Do the charges −1, −1.05 and 1.2 bind at masses 1, 1/4 and 0.1?

In the 3D continuum (ħ = 1), three particles with masses 1, 1/4 and 0.1 and charges −1, −1.05 and 1.2 have
H = p₁²/2 + 2p₂² + 5p₃² + 1.05/r₁₂ − 1.2/r₁₃ − 1.26/r₂₃.
E is the bottom of the spectrum at zero total momentum.

Final and intermediate bounds are rounded outwards (lower ones down, upper ones up), with their coefficients rounded in the safe direction. Percentages come from the printed numbers.

1. The threshold. The atom 13 has reduced mass 1/11 and energy −18/275 and the atom 23 has reduced mass 1/14 and energy −0.0567, so binding means E < −18/275 ≈ −0.06545. Far away, particle 2 feels −0.21/r, which guarantees some binding but not how much.

2. One exponential. Any state's mean energy bounds E from above. Put r₁₂ = x + y, r₁₃ = x + z, r₂₃ = y + z, with volume r₁₂r₁₃r₂₃ dx dy dz. For the weight exp(−αx − βy − γz), let Π = αβγ. In units of 1/Π³, the overlap (the integral of 1) is 2(α + β + γ)(αβ + αγ + βγ) − 4Π, and the integral of 1/r₁₂ is 2α²β² + (α + β + γ)Π. By parts, ψ = e^(−F) has ⟨p²⟩ = ⟨∇²F⟩/2. Between two exponentials with exponents a, b and a′, b′ at a particle, its p² gives (a + b)(a′ + b′) − (ab′ + a′b)(1 − cos θ), with θ the angle there, and the integral of 1 − cos θ₁ is 4α²(β + γ). Take ψ = exp(−r₁₂/2 − 4r₁₃ − r₂₃).
ψ² has (α, β, γ) = (9, 3, 10), Π = 270 and overlap 2·22·147 − 4·270 = 5388. 1/r₁₂ gives 2·27² + 5940 = 7398, 1/r₁₃ gives 2·90² + 5940 = 22140 and 1/r₂₃ gives 2·30² + 5940 = 7740.
Then p₁² gives (1/2)·7398 + 4·22140 = 92259, p₂² gives (1/2)·7398 + 7740 = 11439 and p₃² gives 4·22140 + 7740 = 96300. The kinetic energy is (1/2)·92259 + 2·11439 + 5·96300 = 1101015/2 and the net attraction is −1.05·7398 + 1.2·22140 + 1.26·7740 = 57105/2.
Multiplying the exponents by λ gives ⟨H⟩ ≤ 102.18λ² − 5.2992λ. At λ ≈ 0.02593, E ≤ −5.2992²/(4·102.18) ≤ −0.06870. That is 5.0% below −18/275.

3. Two exponentials. Take ψ = φ + 0.8χ, with φ = exp(−r₁₂ − 6r₁₃ − r₂₃) and χ = exp(−3r₁₃ − 6r₂₃).
φ² has (α, β, γ) = (14, 4, 14), Π = 784 and overlap 2·32·308 − 4·784 = 16576. 1/r₁₂ gives 2·56² + 25088 = 31360, 1/r₁₃ gives 2·196² + 25088 = 101920 and 1/r₂₃ gives 2·56² + 25088 = 31360.
Then p₁² gives 31360 + 6·101920 = 642880, p₂² gives 31360 + 31360 = 62720 and p₃² gives 6·101920 + 31360 = 642880. The kinetic energy is (1/2)·642880 + 2·62720 + 5·642880 = 3661280 and the net attraction is −1.05·31360 + 1.2·101920 + 1.26·31360 = 128889.6.
φχ has (α, β, γ) = (10, 8, 16), Π = 1280 and overlap 2·34·368 − 4·1280 = 19904. 1/r₁₂ gives 2·80² + 43520 = 56320, 1/r₁₃ gives 2·160² + 43520 = 94720 and 1/r₂₃ gives 2·128² + 43520 = 76288. The three 1 − cos θ give 9600, 6656 and 18432.
Then p₁² gives 21·19904 − 3·9600 = 389184, p₂² gives 12·19904 − 6·6656 = 198912 and p₃² gives 63·19904 − 39·18432 = 535104. The kinetic energy is (1/2)·389184 + 2·198912 + 5·535104 = 3267936 and the net attraction is −1.05·56320 + 1.2·94720 + 1.26·76288 = 150650.88.
χ² has (α, β, γ) = (6, 12, 18), Π = 1296 and overlap 2·36·396 − 4·1296 = 23328. 1/r₁₂ gives 2·72² + 46656 = 57024, 1/r₁₃ gives 2·108² + 46656 = 69984 and 1/r₂₃ gives 2·216² + 46656 = 139968.
Then p₁² gives 3·69984 = 209952, p₂² gives 6·139968 = 839808 and p₃² gives 3·69984 + 6·139968 = 1049760. The kinetic energy is (1/2)·209952 + 2·839808 + 5·1049760 = 7033392 and the net attraction is −1.05·57024 + 1.2·69984 + 1.26·139968 = 200465.28.
Relative to φ², the other two have the weights 1.6·(49/80)³ ≈ 0.3676531 and 0.64·(49/81)³ ≈ 0.1416815. The sums are about 27198.9 for the norm, 5859250 for the kinetic energy and 212679 for the attraction.
Multiplying the exponents by λ gives ⟨H⟩ ≤ 215.43λ² − 7.8193λ. At λ ≈ 0.01815, E ≤ −7.8193²/(4·215.43) ≤ −0.07095.

Result: E ≤ −0.07095. The system is bound by at least 0.07095 − 18/275 ≥ 0.00549, or about 8.4% of the atom's binding energy. A large basis gives −0.07380 (uncertified), so the proof finds about 66% of the binding.
Step 3's state has ⟨1/r₁₂⟩ ≤ 0.0402, ⟨1/r₁₃⟩ ≈ 0.0979 and ⟨1/r₂₃⟩ ≈ 0.0529. So it stays below −18/275 while the coefficient of 1/r₁₂ is under 1.05 + 0.00549/0.0402 ≥ 1.18.

Second case. Three particles with masses 1, 1/4 and 0.1 and charges −1, −1.1 and 1.2 have
H = p₁²/2 + 2p₂² + 5p₃² + 1.1/r₁₂ − 1.2/r₁₃ − 1.32/r₂₃.

1. The threshold. The atom 13 has reduced mass 1/11 and energy −18/275 and the atom 23 has reduced mass 1/14 and energy −1089/17500, so binding means E < −18/275 ≈ −0.06545. Far away, particle 2 feels −0.22/r, which guarantees some binding but not how much.

2. One exponential. Take ψ = exp(−r₁₂/2 − 9r₁₃/2 − 3r₂₃/2).
ψ² has (α, β, γ) = (10, 4, 12), Π = 480 and overlap 2·26·208 − 4·480 = 8896. 1/r₁₂ gives 2·40² + 12480 = 15680, 1/r₁₃ gives 2·120² + 12480 = 41280 and 1/r₂₃ gives 2·48² + 12480 = 17088.
Then p₁² gives (1/2)·15680 + (9/2)·41280 = 193600, p₂² gives (1/2)·15680 + (3/2)·17088 = 33472 and p₃² gives (9/2)·41280 + (3/2)·17088 = 211392. The kinetic energy is (1/2)·193600 + 2·33472 + 5·211392 = 1220704 and the net attraction is −1.1·15680 + 1.2·41280 + 1.32·17088 = 54844.16.
Multiplying the exponents by λ gives ⟨H⟩ ≤ 137.22λ² − 6.1650λ. At λ ≈ 0.02246, E ≤ −6.1650²/(4·137.22) ≤ −0.06924. That is 5.8% below −18/275.

3. Two exponentials. Take ψ = φ + χ, with φ = exp(−r₁₂ − 6r₁₃ − r₂₃) and χ = exp(−3r₁₃ − 6r₂₃).
φ² has (α, β, γ) = (14, 4, 14), Π = 784 and overlap 2·32·308 − 4·784 = 16576. 1/r₁₂ gives 2·56² + 25088 = 31360, 1/r₁₃ gives 2·196² + 25088 = 101920 and 1/r₂₃ gives 2·56² + 25088 = 31360.
Then p₁² gives 31360 + 6·101920 = 642880, p₂² gives 31360 + 31360 = 62720 and p₃² gives 6·101920 + 31360 = 642880. The kinetic energy is (1/2)·642880 + 2·62720 + 5·642880 = 3661280 and the net attraction is −1.1·31360 + 1.2·101920 + 1.32·31360 = 129203.2.
φχ has (α, β, γ) = (10, 8, 16), Π = 1280 and overlap 2·34·368 − 4·1280 = 19904. 1/r₁₂ gives 2·80² + 43520 = 56320, 1/r₁₃ gives 2·160² + 43520 = 94720 and 1/r₂₃ gives 2·128² + 43520 = 76288. The three 1 − cos θ give 9600, 6656 and 18432.
Then p₁² gives 21·19904 − 3·9600 = 389184, p₂² gives 12·19904 − 6·6656 = 198912 and p₃² gives 63·19904 − 39·18432 = 535104. The kinetic energy is (1/2)·389184 + 2·198912 + 5·535104 = 3267936 and the net attraction is −1.1·56320 + 1.2·94720 + 1.32·76288 = 152412.16.
χ² has (α, β, γ) = (6, 12, 18), Π = 1296 and overlap 2·36·396 − 4·1296 = 23328. 1/r₁₂ gives 2·72² + 46656 = 57024, 1/r₁₃ gives 2·108² + 46656 = 69984 and 1/r₂₃ gives 2·216² + 46656 = 139968.
Then p₁² gives 3·69984 = 209952, p₂² gives 6·139968 = 839808 and p₃² gives 3·69984 + 6·139968 = 1049760. The kinetic energy is (1/2)·209952 + 2·839808 + 5·1049760 = 7033392 and the net attraction is −1.1·57024 + 1.2·69984 + 1.32·139968 = 206012.16.
Relative to φ², the other two have the weights 2·(49/80)³ ≈ 0.4595664 and (49/81)³ ≈ 0.2213773. The sums are about 30887.5 for the norm, 6720150 for the kinetic energy and 244853 for the attraction.
Multiplying the exponents by λ gives ⟨H⟩ ≤ 217.57λ² − 7.9272λ. At λ ≈ 0.01822, E ≤ −7.9272²/(4·217.57) ≤ −0.07220.

Result: E ≤ −0.07220. The system is bound by at least 0.07220 − 18/275 ≥ 0.00674, or about 10.3% of the atom's binding energy. A large basis gives −0.07547 (uncertified), so the proof finds about 67% of the binding.
Step 3's state has ⟨1/r₁₂⟩ ≤ 0.0413, ⟨1/r₁₃⟩ ≈ 0.0949 and ⟨1/r₂₃⟩ ≈ 0.0575. So it stays below −18/275 while the coefficient of 1/r₁₂ is under 1.1 + 0.00674/0.0413 ≥ 1.26.